Casimir inequalities for a spin-½ Heisenberg strip with three sites, one triangle and three squares per cell

Each cell n ∈ ℤ has spins aₙ, bₙ and cₙ of length ½ (ħ = 1), and

H = Σₙ [aₙ·bₙ + 2 (aₙ·cₙ + aₙ·aₙ₊₁) + bₙ·aₙ₊₁ + cₙ·bₙ₊₁ + cₙ·cₙ₊₁].

Bound the ground-state energy per cell, e, in exact rationals by adding angular momenta.

Bounds and percentage ranges are rounded outwards (lower ends down, upper ends up), but a fraction's decimal after ≈ is rounded to the nearest. The gap and percentages come from the printed bounds.

Averaged over n, let x = ⟨aₙ·bₙ⟩, y = ⟨aₙ·cₙ⟩, z = ⟨aₙ·aₙ₊₁⟩, u = ⟨bₙ·aₙ₊₁⟩, v = ⟨cₙ·bₙ₊₁⟩ and w = ⟨cₙ·cₙ₊₁⟩, so that e = x + 2y + 2z + u + v + w. A block here is two groups of spins, with one coupling inside each and one between them. The pairs in a group of total length A add up to [A(A + 1) − Σs(s + 1)]/2, and groups of lengths A ≥ B have a scalar product in [−B(A + 1), AB]. A block's lowest level is a linear inequality on the means, and a linear program combines these.

Single bonds give x ≥ −3/4, y ≥ −3/4, z ≥ −3/4, u ≥ −3/4, v ≥ −3/4 and w ≥ −3/4, so e ≥ −3/4 − 3/2 − 3/2 − 3/4 − 3/4 − 3/4 = −6.

Blocks of three spins:
- (a₁ + b₁ + a₂)² ≥ 3/4 (spin ½ or more) puts its three pairs' sum at or above (3/4 − 3×3/4)/2, so x + z + u ≥ −3/4 (the last optimum had −9/4).
- a₁·(c₁ + a₂) ≥ −½×(1 + 1), so y + z ≥ −1 (was −3/2).
- c₁·(a₁ + b₂) ≥ −½×(1 + 1), so y + v ≥ −1 (was −3/2).
- c₂·(c₁ + c₃) ≥ −½×(1 + 1), so w ≥ −1/2 (was −3/4).
Then e = (x + z + u) + (y + z) + (y + v) + w ≥ −3/4 − 1 − 1 − 1/2 = −13/4 = −3.25. An optimal point is x = 1/4, y = −1/2, z = −1/2, u = −1/2, v = −1/2, w = −1/2.

Blocks of four spins:
- a₂·(a₁ + c₂ + a₃) ≥ −½×(3/2 + 1), so y + 2z ≥ −5/4 (was −3/2).
- c₂·(c₁ + a₂ + c₃) ≥ −½×(3/2 + 1), so y + 2w ≥ −5/4 (was −3/2).
Then e = (x + z + u) + (1/2)(y + 2z) + (y + v) + (1/2)(y + 2w) ≥ −3/4 − 5/8 − 1 − 5/8 = −3. An optimal point is x = −1/4, y = −3/4, z = −1/4, u = −1/4, v = −1/4, w = −1/4. Such blocks of five or six gain nothing in x, y, z, u, v and w alone.

Bring in the uncoupled p = ⟨bₙ·cₙ⟩ and q = ⟨cₙ·aₙ₊₁⟩, which must cancel in the end:
- With b₁ + c₁ + a₂ of length ½ or 3/2, 3 a₁·(b₁ + c₁ + a₂) + b₁·c₁ + b₁·a₂ + c₁·a₂ is at least −9/4 − 3/4 = −3 or −15/4 + 3/4 = −3, so 3x + 3y + 3z + u + p + q ≥ −3.
- a₂·(a₁ + b₁ + c₂ + a₃) ≥ −½×(2 + 1), so y + 2z + u ≥ −3/2.
- c₁·(a₁ + b₂ + c₂) ≥ −½×(3/2 + 1), so y + v + w ≥ −5/4.
- With b₁ + a₂ of length 0 or 1, −2 c₁·(b₁ + a₂) + b₁·a₂ is at least 0 − 3/4 = −3/4 or −1 + 1/4 = −3/4, so u − 2p − 2q ≥ −3/4.
Then e = (1/6)(3x + 3y + 3z + u + p + q) + (1/2)(x + z + u) + (1/4)(y + 2z) + (1/4)(y + 2z + u) + (y + v + w) + (1/12)(u − 2p − 2q) ≥ −1/2 − 3/8 − 5/16 − 3/8 − 5/4 − 1/16 = −23/8 = −2.875. An optimal point is x = −1/8, y = −1/2, z = −3/8, u = −1/4, v = −1/2, w = −1/4, p = 1/10, q = 3/20.

Bring in the uncoupled r = ⟨aₙ·bₙ₊₁⟩ and t = ⟨aₙ·cₙ₊₁⟩, which must cancel in the end:
- With a₁ + a₂ of length 0 or 1, 2 (a₁ + a₂)·(b₁ + c₁ + c₂) + 5 a₁·a₂ is at least 0 − 15/4 = −15/4 or −5 + 5/4 = −15/4, so 2x + 4y + 5z + 2u + 2q + 2t ≥ −15/4.
- With a₁ + a₂ + b₂ + c₂ of length 0, 1 or 2, 4 c₁·(a₁ + a₂ + b₂ + c₂) + a₁·a₂ + a₁·b₂ + a₁·c₂ + a₂·b₂ + a₂·c₂ + b₂·c₂ is at least 0 − 3/2 = −3/2, −4 − 1/2 = −9/2 or −6 + 3/2 = −9/2, so x + 5y + z + 4v + 4w + p + 4q + r + t ≥ −9/2.
- With a₁ + b₂ + c₂ of length ½ or 3/2, 3 c₁·(a₁ + b₂ + c₂) + a₁·b₂ + a₁·c₂ + b₂·c₂ is at least −9/4 − 3/4 = −3 or −15/4 + 3/4 = −3, so 3y + 3v + 3w + p + r + t ≥ −3.
- With b₂ + c₂ of length 0 or 1, −2 a₁·(b₂ + c₂) + b₂·c₂ is at least 0 − 3/4 = −3/4 or −1 + 1/4 = −3/4, so p − 2r − 2t ≥ −3/4.
- a₁·c₂ ≤ ½×½, so t ≤ 1/4.
Then e = (16/171)(3x + 3y + 3z + u + p + q) + (1/19)(2x + 4y + 5z + 2u + 2q + 2t) + (5/57)(x + 5y + z + 4v + 4w + p + 4q + r + t) + (10/19)(x + z + u) + (8/19)(y + 2z) + (37/171)(3y + 3v + 3w + p + r + t) + (47/171)(u − 2p − 2q) + (26/171)(p − 2r − 2t) − (2/19)t ≥ −16/57 − 15/76 − 15/38 − 15/38 − 10/19 − 37/57 − 47/228 − 13/114 − 1/38 = −53/19 ≈ −2.7895. An optimal point is x = −11/76, y = −37/76, z = −29/76, u = −17/76, v = −27/76, w = −25/76, p = 7/76, q = 13/76, r = 13/76, t = 1/4.

All two-group blocks of up to six among seven consecutive spins (ordered a₁, b₁, c₁, a₂, …), with 18 unknowns, give e ≥ −2.5931 from 16 inequalities, a separate certificate that is not printed. The uncoupled p, q, r and t were picked with hindsight, by trying subsets of the means in this program's certificate.

From above, take products of blocks in which two groups at full length are coupled to their least total spin. The projection theorem gives the moments, and a bond between blocks has their product. Periods of 1, 2 and 3 cells were searched.
- Single spins, repeated every two cells: point a₁, b₂, c₂ up and b₁, c₁, a₂ down. Then x = −1/4, y = −1/4, z = −1/4, u = 1/4, v = −1/4 and w = −1/4, so e ≤ −3/2 = −1.5.
- Pairs: nothing lower was found.
- Up to four spins, repeated every two cells: couple a₁ + b₂ (spin 1) with c₁ + a₂ (spin 1) to a singlet, so that, for example, ⟨a₁·c₁⟩ = −1/2; couple c₂ with b₃ to a singlet, so that ⟨c₂·b₃⟩ = −3/4. Then x = (0 − 1/2)/2 = −1/4, y = (−1/2 + 0)/2 = −1/4, z = (−1/2 + 0)/2 = −1/4, u = 0, v = (−1/2 − 3/4)/2 = −5/8 and w = 0, so e ≤ −15/8 = −1.875.

Numerically, locally translation-invariant density matrices on 11 spins certify e ≥ −2.356 (2 s for the best cluster tried), and a matrix-product state of bond dimension 32 certifies e ≤ −2.326 (2 s). The gap between the rational bounds −2.5931 (from all two-group blocks) and −15/8 is 0.718, about 31% of |e| ≈ 2.326. By the numerical bounds, the rational lower bound's own error is 33 to 38% of that gap.

The matrix-product state has x = −0.294, y = −0.433, z = −0.300, u = 0.109, v = −0.437, w = −0.238, p = 0.197, q = 0.199, r = 0.232 and t = 0.180 (uncertified). Its excess over −53/19 is the sum of each inequality's slack times its multiplier:

inequality | slack | multiplier | product
3x + 3y + 3z + u + p + q ≥ −3 | 0.424 | 16/171 | 0.040
2x + 4y + 5z + 2u + 2q + 2t ≥ −15/4 | 0.906 | 1/19 | 0.048
x + 5y + z + 4v + 4w + p + 4q + r + t ≥ −9/2 | 0.446 | 5/57 | 0.039
x + z + u ≥ −3/4 | 0.265 | 10/19 | 0.139
y + 2z ≥ −5/4 | 0.217 | 8/19 | 0.091
3y + 3v + 3w + p + r + t ≥ −3 | 0.285 | 37/171 | 0.062
u − 2p − 2q ≥ −3/4 | 0.067 | 47/171 | 0.018
p − 2r − 2t ≥ −3/4 | 0.123 | 26/171 | 0.019
t ≤ 1/4 | 0.070 | 2/19 | 0.007

These products, from the rounded means, add up to 0.463.

With coupling J on the x, u, v and w bonds, e = Jx + 2y + 2z + Ju + Jv + Jw. Keep to coupled pairs. Other blocks then matter too:
- b₂·(c₁ + a₂ + a₃) ≥ −½×(3/2 + 1), so x + u + v ≥ −5/4.
- c₂·(c₁ + a₂ + b₃ + c₃) ≥ −½×(2 + 1), so y + v + 2w ≥ −3/2.

J | optimal x, y, z, u, v, w | e ≥
0 to 2 | −1/4, −3/4, −1/4, −1/4, −1/4, −1/4 | −2 − J
2 to 4 | −1/2, −1/2, 0, −1/4, −1/2, −1/4 | −1 − (3/2)J
4 to 8 | −3/4, −1/4, 1/4, −1/4, −1/4, −1/2 | −(7/4)J